A particle in a polyiamond of 35 triangles

·· ·· ·· ·· ▲A ·· ▲B ·· ·· ··
▼C ▲D ▼E ▲F ▼G ▲H ▼I ▲J ▼K ▲L
▲M ▼N ▲O ▼P ▲Q ▼R ▲S ▼T ▲U ▼V
▼W ▲X ▼Y ▲Z ▼a ▲b ▼c ▲d ▼e ▲f
·· ▼g ·· ▼h ·· ▼i ·· ·· ·· ··

These equilateral triangles of side 1 are joined along their common edges. Bound the lowest eigenvalue λ₁ of the continuum −∇² with hard walls. How much must be known about the higher levels?

Bounds are rounded outwards (lower ones down, upper ones up), and the tabulated levels μ are rounded down and Ritz values up. Gaps come from the printed bounds.

The area is 35√3/4, so Faber–Krahn gives λ₁ ≥ 1.198. Along the three lattice directions, chord lengths ℓ are at most (5, 4, 4) in F, G, H, I, J, O, P, Q, R, S, T, Y, Z, a, b and c; (5, 4, 3) in D, E, N, U, d and e; (5, 4, 2) in K and X. Each chord costs at least π²/ℓ², |∇ψ|² is 2/3 of the three squared derivatives' sum, and no triangle, listed or not, has a smaller Σ1/ℓ² than the first, so λ₁ ≥ (2π²/3)(1/25 + 1/16 + 1/16) ≥ 1.085.

Crouzeix–Raviart functions are linear on each triangle and match only at edge midpoints. Their lowest level μ obeys μu = 16u − 4s, where s sums u over the other edges of an edge's two triangles. By Collatz–Wielandt, the largest s/u for any positive u on the 42 inner edges bounds μ from below:

edge | u | s | s/u ≤
AG | 35 | 60 + 66 = 126 | 3.600
BI | 31 | 63 + 50 = 113 | 3.646
CD | 18 | 27 + 37 = 64 | 3.556
DE | 27 | 18 + 37 + 44 = 99 | 3.667
DN | 37 | 18 + 27 + 30 + 58 = 133 | 3.595
EF | 44 | 27 + 60 + 75 = 162 | 3.682
FG | 60 | 35 + 44 + 75 + 66 = 220 | 3.667
FP | 75 | 44 + 60 + 79 + 92 = 275 | 3.667
GH | 66 | 35 + 60 + 63 + 85 = 243 | 3.682
HI | 63 | 31 + 66 + 85 + 50 = 232 | 3.683
HR | 85 | 66 + 63 + 96 + 88 = 313 | 3.683
IJ | 50 | 31 + 63 + 33 + 56 = 183 | 3.660
JK | 33 | 50 + 56 + 12 = 118 | 3.576
JT | 56 | 50 + 33 + 72 + 50 = 205 | 3.661
KL | 12 | 33 + 11 = 44 | 3.667
LV | 11 | 12 + 25 = 37 | 3.364
MN | 30 | 37 + 14 + 58 = 109 | 3.634
MW | 14 | 30 + 21 = 51 | 3.643
NO | 58 | 37 + 30 + 79 + 65 = 211 | 3.638
OP | 79 | 75 + 58 + 65 + 92 = 290 | 3.671
OY | 65 | 58 + 79 + 44 + 58 = 239 | 3.677
PQ | 92 | 75 + 79 + 96 + 88 = 338 | 3.674
QR | 96 | 85 + 92 + 88 + 88 = 353 | 3.678
Qa | 88 | 92 + 96 + 68 + 68 = 324 | 3.682
RS | 88 | 85 + 96 + 72 + 71 = 324 | 3.682
ST | 72 | 56 + 88 + 71 + 50 = 265 | 3.681
Sc | 71 | 88 + 72 + 59 + 42 = 261 | 3.677
TU | 50 | 56 + 72 + 25 + 31 = 184 | 3.680
UV | 25 | 11 + 50 + 31 = 92 | 3.680
Ue | 31 | 50 + 25 + 24 + 15 = 114 | 3.678
WX | 21 | 14 + 44 + 18 = 76 | 3.620
XY | 44 | 65 + 21 + 18 + 58 = 162 | 3.682
Xg | 18 | 21 + 44 = 65 | 3.612
YZ | 58 | 65 + 44 + 68 + 35 = 212 | 3.656
Za | 68 | 88 + 58 + 35 + 68 = 249 | 3.662
Zh | 35 | 58 + 68 = 126 | 3.600
ab | 68 | 88 + 68 + 59 + 35 = 250 | 3.677
bc | 59 | 71 + 68 + 35 + 42 = 216 | 3.662
bi | 35 | 68 + 59 = 127 | 3.629
cd | 42 | 71 + 59 + 24 = 154 | 3.667
de | 24 | 31 + 42 + 15 = 88 | 3.667
ef | 15 | 31 + 24 = 55 | 3.667

So μ ≥ 16 − 4×232/63 = 80/63, from HI. Liu's bound 1/λ₁ ≤ 1/μ + (0.1893h)² allows for what such functions miss on triangles of side h. With h = 1 it gives λ₁ ≥ 1.214. From above, take a continuous piecewise linear ψ with these values on the lattice with h = 1/2, where dots lie on the wall:

                     ·       ·
                   ·   ·   ·   ·
 ·   ·   ·   ·   ·   4   ·   3   ·   ·   ·
   ·   2   5   7   9  10   9   8   5   3   ·
     ·   6  10  14  16  16  14  11   7   3   ·
   ·   5  10  14  17  18  17  14  10   5   ·
 ·   3   7  11  14  16  16  14  10   6   ·
   ·   3   6   8  10  10   9   7   5   2   ·
     ·   2   ·   3   ·   4   ·   ·   ·   ·   ·
       ·   ·   ·   ·   ·   ·
         ·       ·       ·

With Σψ² = 4942 and Σψψ′ = 13246 over neighbouring pairs, λ₁ ≤ 32(14826 − 13246)/(14826 + 13246) ≤ 1.802. On finer meshes, the same two methods give:

h | edges | μ | lower | upper | gap/upper | time
1/2 | 189 | 1.514 | 1.493 | 1.791 | 17% | 10 ms
1/4 | 798 | 1.5868 | 1.581 | 1.690 | 6.4% | 20 ms
1/8 | 3276 | 1.615 | 1.613 | 1.656 | 2.6% | 50 ms
1/16 | 13272 | 1.6264 | 1.626 | 1.643 | 1.0% | 0.7 s (also bounding λ₂ to λ₅)

The finest mesh also proves λ₂ ≥ ρ = 2.95. For a normalized trial state u of energy Λ < ρ and a field σ with div σ = −Λu, let η² = ∫|σ − ∇u|². Lehmann–Goerisch gives 1/λ₁ ≤ 1/Λ + ρη²/(Λ²(ρ − Λ)).

degree | triangles | η² | lower | upper Λ | gap/upper | time
2 | 140 | 0.031 | 1.588 | 1.6561 | 4.1% | 20 ms
4 | 140 | 0.00774 | 1.621 | 1.6392 | 1.1% | 30 ms
2 | 292, graded | 0.0042 | 1.6286 | 1.6380 | 0.57% | 20 ms
4 | 444, graded | 3.64×10⁻⁵ | 1.634254 | 1.634336 | 0.0050% | 80 ms

Keep degree 4 without grading, whose lowest Ritz values are 1.640, 2.965, 4.958 and 5.250. With n states, ρ must bound level n + 1 and exceed the n-th of these.

n | source of ρ | ρ | λ₁ ≥ | gap/1.640
1 | two equal discs (Krahn–Szegő) | 2.39 | 1.614 | 1.6%
1 | h = 1/2 | 2.75 | 1.620 | 1.2%
1 | h = 1/4 | 2.89 | 1.621 | 1.2%
1 | h = 1/16 | 2.95 | 1.621 | 1.2%
2 | h = 1/16 | 4.93 | 1.627 | 0.79%
4 | h = 1/16 | 6.83 | 1.628 | 0.73%